A one-dimensional cluster A₃BC with contact forces

The real line holds three bosons A of mass 2, one particle B of mass 4 and one particle C of mass 1. H = Σpᵢ²/2mᵢ + Σgᵢⱼδ(xᵢ − xⱼ) over ten pairs (ħ = 1), where g(AA) = −1, g(AB) = −4, g(AC) = −2 and g(BC) = 1. Is A₃BC stable, and where is the bottom E of its spectrum?

Decimal bounds, including those on the margin of stability, are rounded outwards (lower ones down, upper ones up). Percentages come from the printed bounds.

A pair of reduced mass μ has the cusp exp(−κ|x|), with κ = −μg: κ(AA) = 1 × 1 = 1, κ(AB) = 4 × 4/3 = 16/3, κ(AC) = 2 × 2/3 = 4/3 and κ(BC) = −1 × 4/5 = −4/5. So A₂ is bound at −½ × 1 × 1 = −1/2, AB is bound at −½ × 16/3 × 4 = −32/3 and AC is bound at −½ × 4/3 × 2 = −4/3.

Hall–Post: the internal kinetic energy is the sum of the pairs' relative ones with weights (mᵢ + mⱼ)/11, and each weight divides that pair's energy. Dropping the BC repulsion leaves E ≥ −3 × (1/2)/(4/11) − 3 × (32/3)/(6/11) − 3 × (4/3)/(3/11) = −1859/24 ≥ −77.4584.

Barta: E is at least the least Hψ/ψ of any positive ψ. The product ψ of the ten cusps cancels every δ, and decays in each gap at the rate a = Σκ of the pairs spanning it. With vᵢ = −∂ᵢ ln ψ/mᵢ, the ten orderings up to reflection have
ordering | a | v | Hψ/ψ = −Σ½mv² | probability
AAABC | 26/3, 46/3, 20, 16/5 | −13/3, −10/3, −7/3, 21/5, 16/5 | −1136/15 | 0.0953
AAACB | 26/3, 46/3, 20, 76/5 | −13/3, −10/3, −7/3, 24/5, 19/5 | −1136/15 | 0.0201
AABAC | 26/3, 46/3, 46/5, 16/5 | −13/3, −10/3, 23/15, 3, 16/5 | −2192/45 | 0.2071
AABCA | 26/3, 46/3, 46/5, 26/3 | −13/3, −10/3, 23/15, 8/15, 13/3 | −2408/45 | 0.0765
AACAB | 26/3, 46/3, 66/5, 76/5 | −13/3, −10/3, 32/15, −1, 19/5 | −2792/45 | 0.0304
AACBA | 26/3, 46/3, 66/5, 26/3 | −13/3, −10/3, 32/15, 17/15, 13/3 | −2408/45 | 0.0533
ABAAC | 26/3, 66/5, 46/5, 16/5 | −13/3, −17/15, 2, 3, 16/5 | −592/15 | 0.2406
ABACA | 26/3, 66/5, 46/5, 26/3 | −13/3, −17/15, 2, 8/15, 13/3 | −664/15 | 0.0888
ACAAB | 26/3, 46/5, 66/5, 76/5 | −13/3, −8/15, −2, −1, 19/5 | −264/5 | 0.0507
BAAAC | 76/5, 66/5, 46/5, 16/5 | −19/5, 1, 2, 3, 16/5 | −48 | 0.1372
The least value, in AAABC and AAACB, proves E ≥ −1136/15 ≥ −75.7334. The probabilities go as 1/Πa, and averaging with their unrounded values gives E ≤ −50.3465.

The v need not be a gradient. Squaring ∂ᵢ + mᵢvᵢ proves E ≥ −max Σ½mv² whenever the separation speeds of two neighbours, before and after their exchange, add up to at least −2g: 2 for AA, 8 for AB, 4 for AC and −2 for BC. The optimum rounds to this, with v reversed and negated in mirror images.
ordering | v | Σ½mv²
AAABC | −3.73, −2.73, −1.73, 3.42, 2.7 | 51.3965
AAACB | −3.72, −2.72, −1.72, 4.28, 3 | 51.3544
AABAC | −4.24, −3.24, 0.92, 3.77, 3.73 | 51.33735
AABCA | −4.2, −3.2, 1.42, 0.35, 4.39 | 51.24615
AACAB | −4, −3, 1.28, −0.72, 3.54 | 51.4008
AACBA | −4.13, −3.13, 1.81, 0.88, 4.62 | 51.38505
ABAAC | −4.7, −1.5, 2.34, 3.34, 4.03 | 51.34165
ABACA | −4.76, −1.24, 2.14, 1.2, 4.51 | 51.3725
ACAAB | −4.32, −1.45, −1.73, −0.73, 3.75 | 51.36445
BAAAC | −3.88, 0.92, 1.92, 2.92, 4.05 | 51.36925
In AABAC, for instance, AA has 2 × 1 = 2, AB has 4.16 + 3.84 = 8 with ABAAC, BA has 2.85 + 5.15 = 8 with AAABC and AC has −0.04 + 4.04 = 4 with AABCA. Hence E ≥ −51.4008.

For an upper bound, let the rate in a gap depend freely on the two groups that it separates: a = 8.8 for A–A₂BC, 15.2 for B–A₃C, 3.6 for C–A₃B, 15 for A₂–ABC, 13.9 for AB–A₂C, 10 for AC–A₂B and 18.4 for BC–A₃.
ordering | probability, rounded to sum to 1 | v | Σ½mv² | contacts Σga
AAABC | 0.1099 | −4.4, −3.1, −1.7, 3.7, 3.6 | 65.72 | −8.8 − 15 − 73.6 + 3.6 = −93.8
AAACB | 0.0260 | −4.4, −3.1, −1.7, 3.2, 3.8 | 65.86 | −8.8 − 15 − 36.8 + 15.2 = −45.4
AABAC | 0.2022 | −4.4, −3.1, 1.25, 3.2, 3.6 | 48.82 | −8.8 − 60 − 40 − 7.2 = −116
AABCA | 0.0827 | −4.4, −3.1, 1.25, 1.2, 4.4 | 52.18 | −8.8 − 60 + 10 − 17.6 = −76.4
AACAB | 0.0344 | −4.4, −3.1, 1.1, −0.65, 3.8 | 58.88 | −8.8 − 30 − 27.8 − 60.8 = −127.4
AACBA | 0.0595 | −4.4, −3.1, 1.1, 1.275, 4.4 | 52.19 | −8.8 − 30 + 13.9 − 35.2 = −60.1
ABAAC | 0.2181 | −4.4, −1.275, 1.95, 3.2, 3.6 | 43.13 | −35.2 − 55.6 − 10 − 7.2 = −108
ABACA | 0.0892 | −4.4, −1.275, 1.95, 1.2, 4.4 | 46.49 | −35.2 − 55.6 − 20 − 17.6 = −128.4
ACAAB | 0.0517 | −4.4, −1.2, −1.95, −0.65, 3.8 | 53.19 | −17.6 − 20 − 13.9 − 60.8 = −112.3
BAAAC | 0.1263 | −3.8, 0.65, 1.95, 3.2, 3.6 | 49.83 | −60.8 − 13.9 − 10 − 7.2 = −91.9
The unrounded entries give E ≤ −50.7953, and sums of 3, 8 and 24 such functions, with identical particles told apart and then symmetrized, give −50.9084, −51.0004 and −51.0361 (3.0 s).

Against E ≤ −51.0361, relative gaps are 52% for Hall–Post, 48% for Barta and 0.62% for the unrounded v, whose bound is −51.3527 (0.099 s). Dropping the BC repulsion lowers that to −53.883. Uncertified, the optimum's multipliers (and the trial state) give probability 0.193 (0.208) to ABAAC, 0.198 (0.205) to AABAC and 0.137 (0.122) to AAABC, the trial state's three likeliest orderings, while ⟨δ⟩ is 4.06 (4.12) for AA, 6.43 (6.38) for AB, 2.61 (2.58) for AC and 2.28 (2.36) for BC.

The same bound on the fragments gives thresholds of at least −43.6948 for C + A₃B, at least −28.4948 for A + A₂BC, at least −26.4192 for AC + A₂B, at least −14.8830 for AB + A₂C, at least −11.8695 for A₂ + ABC, at least −9.1142 for B + A₃C and −2 for BC + A₃. So A₃BC is stable, by at least 7.3413, or about 14% of |E|.